From DQG towards DQG+T1+T2, one inequality at a time: HPNS with P–H at 2.4 Å, (7e, 6o)

The model geometry is planar Cs, with these bond lengths in Å: N–S 1.55; P–N 1.60; P–H 1.44. Angles: S–N–P 157°, H–P–N 97°. Dihedral: S–N–P–H 180°. From there P–H is set to 2.4 Å, the pieces moving rigidly. H is the Coulomb Hamiltonian of 7 electrons in the 6 natural orbitals of a ²A′ CASSCF/cc-pVDZ solution, with 16 inner orbitals (13 a′, 3 a″) kept full. This finite model is defined by its integrals in double precision, and its lower bounds say nothing about the continuum.

Orbitals (Cs labels; main atomic weights):
1 (a′): in-plane π(N–S); N 2p 58%, S 3p 31%
2 (a″): π(P–N); N 2p 49%, P 3p 47%
3 (a′): σ(P–H); P 3p 50%, S 3p 27%
4 (a′): mixed; H 1s 60%, S 3p 26%
5 (a′): in-plane π*(N–S, P–N); P 3p 44%, N 2p 21%, H 1s 18%
6 (a″): π*(P–N); P 3p 52%, N 2p 38%

The determinant Φ with occupations |222100⟩ and unpaired spins up lies at −793.0995 hartree. E is H's lowest doublet eigenvalue, in millihartree (mEh) from there, and −E will be called the correlation energy. Starting from the DQG lower bound, how much does each short violated inequality of type T1 or T2 buy?

Energy bounds are rounded outwards (lower ones down, upper ones up). The gaps and percentages that follow come from the printed numbers.

⟨H⟩ is linear in the one- and two-electron density matrices (the moments), so its minimum under conditions that every state obeys is a lower bound, here certified in interval arithmetic. The minimizing moments are called the optimum. With annihilators a, occupations n = a†a and their total N, ⟨B†B⟩ ≥ 0 for any linear combination B of monomials aa (D), a†a† (Q) or a†a (G). For aaa (T1) or a†aa (T2), the three-electron terms cancel in ⟨B†B + BB†⟩ ≥ 0. With S_z = S = 1/2, the sum rules are ⟨X(N↑ − 4)⟩ = ⟨X(N↓ − 3)⟩ = ⟨XS₊⟩ = 0 for X = 1 or a†a.

Full CI (108 ²A′ functions) gives a state Ψ with the leading weights |222100⟩ 0.793, |221110⟩ 0.095, |220120⟩ 0.035, |202102⟩ 0.034, |211111⟩ 0.010, |112111⟩ 0.0072 and occupations 1.978, 1.887, 1.808, 0.999, 0.214, 0.114. Ψ proves E ≤ −114.271 and is numerically exact, so a lower bound's gap to that is its own slack. DQG gives E ≥ −120.82, a gap of 5.7% of the correlation energy, and DQG+T1+T2 gives E ≥ −115.034 (0.67%, in 2.6 s). Each step below finds a few monomials that expose a violation in the last optimum, imposes the condition on all their combinations (a small block of its matrix), and minimizes again. Progress is given as a share of the way from DQG to DQG+T1+T2. Moments are uncertified, and those of the DQG optimum include the occupations 1.970, 1.872, 1.806, 0.997, 0.214, 0.141.

Step 1. The optimum violates T2 on orbitals 2 [π(P–N)], 5 [in-plane π*(N–S, P–N)] and 6 [π*(P–N)]. Take B₁ = a†₅↑a₆↓a₂↑ and B₂ = a†₅↓a₆↓a₂↓ (braces are anticommutators).
rounded mean of | Ψ | DQG
{B₁†, B₁} = n₂↑(1−n₅↑)n₆↓ + (1−n₂↑)n₅↑(1−n₆↓) = n₅↑ − n₂↑n₅↑ + n₂↑n₆↓ − n₅↑n₆↓ | 0.007 | 0.002
{B₂†, B₂} = n₂↓(1−n₅↓)n₆↓ + (1−n₂↓)n₅↓(1−n₆↓) | 0.004 | 0.000
{B₁†, B₂} = −[n₆↓ + (1−n₆↓)]a†₂↑a†₅↓a₅↑a₂↓ = −a†₂↑a†₅↓a₅↑a₂↓ | −0.003 | −0.007
In the last column B₂ has a mean square of about zero, which by Cauchy–Schwarz leaves no room for such a cross term. For B = B₁ + B₂, ⟨B†B + BB†⟩ = 0.002 + 0.000 − 2×0.007 = −0.012, against 0.005 in Ψ. Then E ≥ −120.71, up by 0.11, and 1.9% of the way.

Step 2. The optimum violates T2 on orbitals 4 [mixed] and 6 [π*(P–N)]. For B = a†₆↓a₄↓a₄↑, {B†, B} = n₄↑n₄↓(1−n₆↓) + (1−n₄↑)(1−n₄↓)n₆↓ = n₆↓ + n₄↑n₄↓ − n₄↑n₆↓ − n₄↓n₆↓ has the mean 0.006 in Ψ, but −0.004 in that optimum. Then E ≥ −120.70, up by 0.01, and 2.1% of the way.

Step 3. The optimum violates T2 on orbitals 2 [π(P–N)], 3 [σ(P–H)], 4 [mixed] and 6 [π*(P–N)]. Take B₁ = a†₄↑a₆↓a₂↑ and B₂ = a†₃↓a₆↓a₂↓.
rounded mean of | Ψ | after step 2
{B₁†, B₁} = n₂↑(1−n₄↑)n₆↓ + (1−n₂↑)n₄↑(1−n₆↓) = n₄↑ − n₂↑n₄↑ + n₂↑n₆↓ − n₄↑n₆↓ | 0.012 | 0.012
{B₂†, B₂} = n₂↓(1−n₃↓)n₆↓ + (1−n₂↓)n₃↓(1−n₆↓) | 0.004 | −0.001
{B₁†, B₂} = −[n₆↓ + (1−n₆↓)]a†₂↑a†₃↓a₄↑a₂↓ = −a†₂↑a†₃↓a₄↑a₂↓ | −0.003 | −0.008
The last column's −0.001 for B₂ is already impossible, and the cross term makes it worse. For B = B₁ + 2B₂, ⟨B†B + BB†⟩ = 0.012 − 4×0.001 − 4×0.008 = −0.024, against 0.016 in Ψ. Then E ≥ −120.66, up by 0.04, and 2.8% of the way.

Step 4. The optimum violates T2 on orbitals 2 [π(P–N)], 4 [mixed], 5 [in-plane π*(N–S, P–N)] and 6 [π*(P–N)]. Take B₁ = a†₂↓a₅↑a₄↓ and B₂ = a†₆↓a₄↓a₄↑.
rounded mean of | Ψ | after step 3
{B₁†, B₁} = (1−n₂↓)n₄↓n₅↑ + n₂↓(1−n₄↓)(1−n₅↑) = n₂↓ − n₂↓n₄↓ − n₂↓n₅↑ + n₄↓n₅↑ | 0.818 | 0.820
{B₂†, B₂} = n₄↑n₄↓(1−n₆↓) + (1−n₄↑)(1−n₄↓)n₆↓ | 0.006 | 0.000
{B₁†, B₂} = −[n₄↓ + (1−n₄↓)]a†₅↑a†₆↓a₄↑a₂↓ = −a†₅↑a†₆↓a₄↑a₂↓ | −0.048 | −0.055
In the last column B₂ has a mean square of about zero, which by Cauchy–Schwarz leaves no room for such a cross term. For B = B₁ + 10B₂, ⟨B†B + BB†⟩ = 0.820 + 100×0.000 − 20×0.055 = −0.280, against 0.458 in Ψ. Then E ≥ −120.64, up by 0.02, and 3.1% of the way.

Step 5. The optimum violates T2 on orbitals 3 [σ(P–H)], 5 [in-plane π*(N–S, P–N)] and 6 [π*(P–N)]. Take B₁ = a†₆↑a₃↓a₃↑ and B₂ = a†₆↑a₅↓a₃↑.
rounded mean of | Ψ | after step 4
{B₁†, B₁} = n₃↑n₃↓(1−n₆↑) + (1−n₃↑)(1−n₃↓)n₆↑ = n₆↑ + n₃↑n₃↓ − n₃↑n₆↑ − n₃↓n₆↑ | 0.809 | 0.820
{B₂†, B₂} = n₃↑n₅↓(1−n₆↑) + (1−n₃↑)(1−n₅↓)n₆↑ | 0.023 | 0.014
{B₁†, B₂} = [n₃↑(1−n₆↑) − (1−n₃↑)n₆↑]a†₃↓a₅↓ = (n₃↑ − n₆↑)a†₃↓a₅↓ | −0.109 | −0.117
In the last column the cross term's size exceeds the Cauchy–Schwarz limit √(0.820×0.014) = 0.107. For B = B₁ + 6B₂, ⟨B†B + BB†⟩ = 0.820 + 36×0.014 − 12×0.117 = −0.080, against 0.329 in Ψ. Then E ≥ −120.64, with no visible gain.

Step 6. The optimum violates T2 on orbitals 2 [π(P–N)], 4 [mixed], 5 [in-plane π*(N–S, P–N)] and 6 [π*(P–N)]. Take B₁ = a†₂↑a₅↑a₄↓ and B₂ = a†₆↑a₄↓a₄↑.
rounded mean of | Ψ | after step 5
{B₁†, B₁} = (1−n₂↑)n₄↓n₅↑ + n₂↑(1−n₄↓)(1−n₅↑) = n₂↑ − n₂↑n₄↓ − n₂↑n₅↑ + n₄↓n₅↑ | 0.816 | 0.810
{B₂†, B₂} = n₄↑n₄↓(1−n₆↑) + (1−n₄↑)(1−n₄↓)n₆↑ | 0.005 | −0.001
{B₁†, B₂} = −[n₄↓ + (1−n₄↓)]a†₅↑a†₆↑a₄↑a₂↑ = −a†₅↑a†₆↑a₄↑a₂↑ | −0.034 | −0.048
The last column's −0.001 for B₂ is already impossible, and the cross term makes it worse. For B = B₁ + 10B₂, ⟨B†B + BB†⟩ = 0.810 − 100×0.001 − 20×0.048 = −0.250, against 0.636 in Ψ. Then E ≥ −120.63, up by 0.01, and 3.3% of the way.

Step 7. The optimum violates T1 on orbitals 2 [π(P–N)], 3 [σ(P–H)], 5 [in-plane π*(N–S, P–N)] and 6 [π*(P–N)]. Take B₁ = a₆↓a₆↑a₅↑ and B₂ = a₆↑a₃↓a₂↑.
rounded mean of | Ψ | after step 6
{B₁†, B₁} = n₅↑n₆↑n₆↓ + (1−n₅↑)(1−n₆↑)(1−n₆↓) = 1 − n₅↑ − n₆↑ − n₆↓ + n₅↑n₆↑ + n₅↑n₆↓ + n₆↑n₆↓ | 0.8172 | 0.8155
{B₂†, B₂} = n₂↑n₃↓n₆↑ + (1−n₂↑)(1−n₃↓)(1−n₆↑) | 0.0040 | 0.0008
{B₁†, B₂} = −[n₆↑ + (1−n₆↑)]a†₅↑a†₆↓a₃↓a₂↑ = −a†₅↑a†₆↓a₃↓a₂↑ | −0.0360 | −0.0520
In the last column the cross term's size exceeds the Cauchy–Schwarz limit √(0.8155×0.0008) = 0.0255. For B = B₁ + 11B₂, ⟨B†B + BB†⟩ = 0.8155 + 121×0.0008 − 22×0.0520 = −0.2317, against 0.5092 in Ψ. Then E ≥ −120.62, up by 0.01, and 3.5% of the way.

Step 8. The optimum violates T1 on orbitals 1 [in-plane π(N–S)], 2 [π(P–N)], 3 [σ(P–H)], 5 [in-plane π*(N–S, P–N)] and 6 [π*(P–N)]. Take B₁ = a₅↓a₃↓a₁↓ and B₂ = a₆↓a₂↓a₁↓.
rounded mean of | Ψ | after step 7
{B₁†, B₁} = n₁↓n₃↓n₅↓ + (1−n₁↓)(1−n₃↓)(1−n₅↓) = 1 − n₁↓ − n₃↓ − n₅↓ + n₁↓n₃↓ + n₁↓n₅↓ + n₃↓n₅↓ | 0.0015 | −0.0001
{B₂†, B₂} = n₁↓n₂↓n₆↓ + (1−n₁↓)(1−n₂↓)(1−n₆↓) | 0.0015 | −0.0009
{B₁†, B₂} = [n₁↓ + (1−n₁↓)]a†₃↓a†₅↓a₆↓a₂↓ = a†₃↓a†₅↓a₆↓a₂↓ | 0.0010 | 0.0028
The last column's −0.0009 for B₂ is already impossible, and the cross term makes it worse. For B = B₁ − B₂, ⟨B†B + BB†⟩ = −0.0001 − 0.0009 − 2×0.0028 = −0.0066, against 0.0010 in Ψ. Then E ≥ −120.56, up by 0.06, and 4.5% of the way.

Some later steps, taken in the same way:
step | type | the block's lowest eigenvalue | E ≥ | of the way | gap over −E
10 | T2 | −0.0022 | −120.53 | 5.0% | 5.5%
15 | T1 | −0.0015 | −120.46 | 6.2% | 5.4%
20 | T1 | −0.0024 | −120.34 | 8.3% | 5.3%
30 | T1 | −0.0014 | −120.27 | 9.5% | 5.2%
40 | T1 | −0.0018 | −120.21 | 11% | 5.2%

At step 10, withdrawing the block of step 1, 2, 3, 4, 5, 6, 7 or 8 would cost 0.08, under 0.01, under 0.01, 0.02, under 0.01, under 0.01, 0.01 or 0.05 mEh. After step 40, the whole matrices still have an eigenvalue of −0.011 in T1 and −0.016 in T2.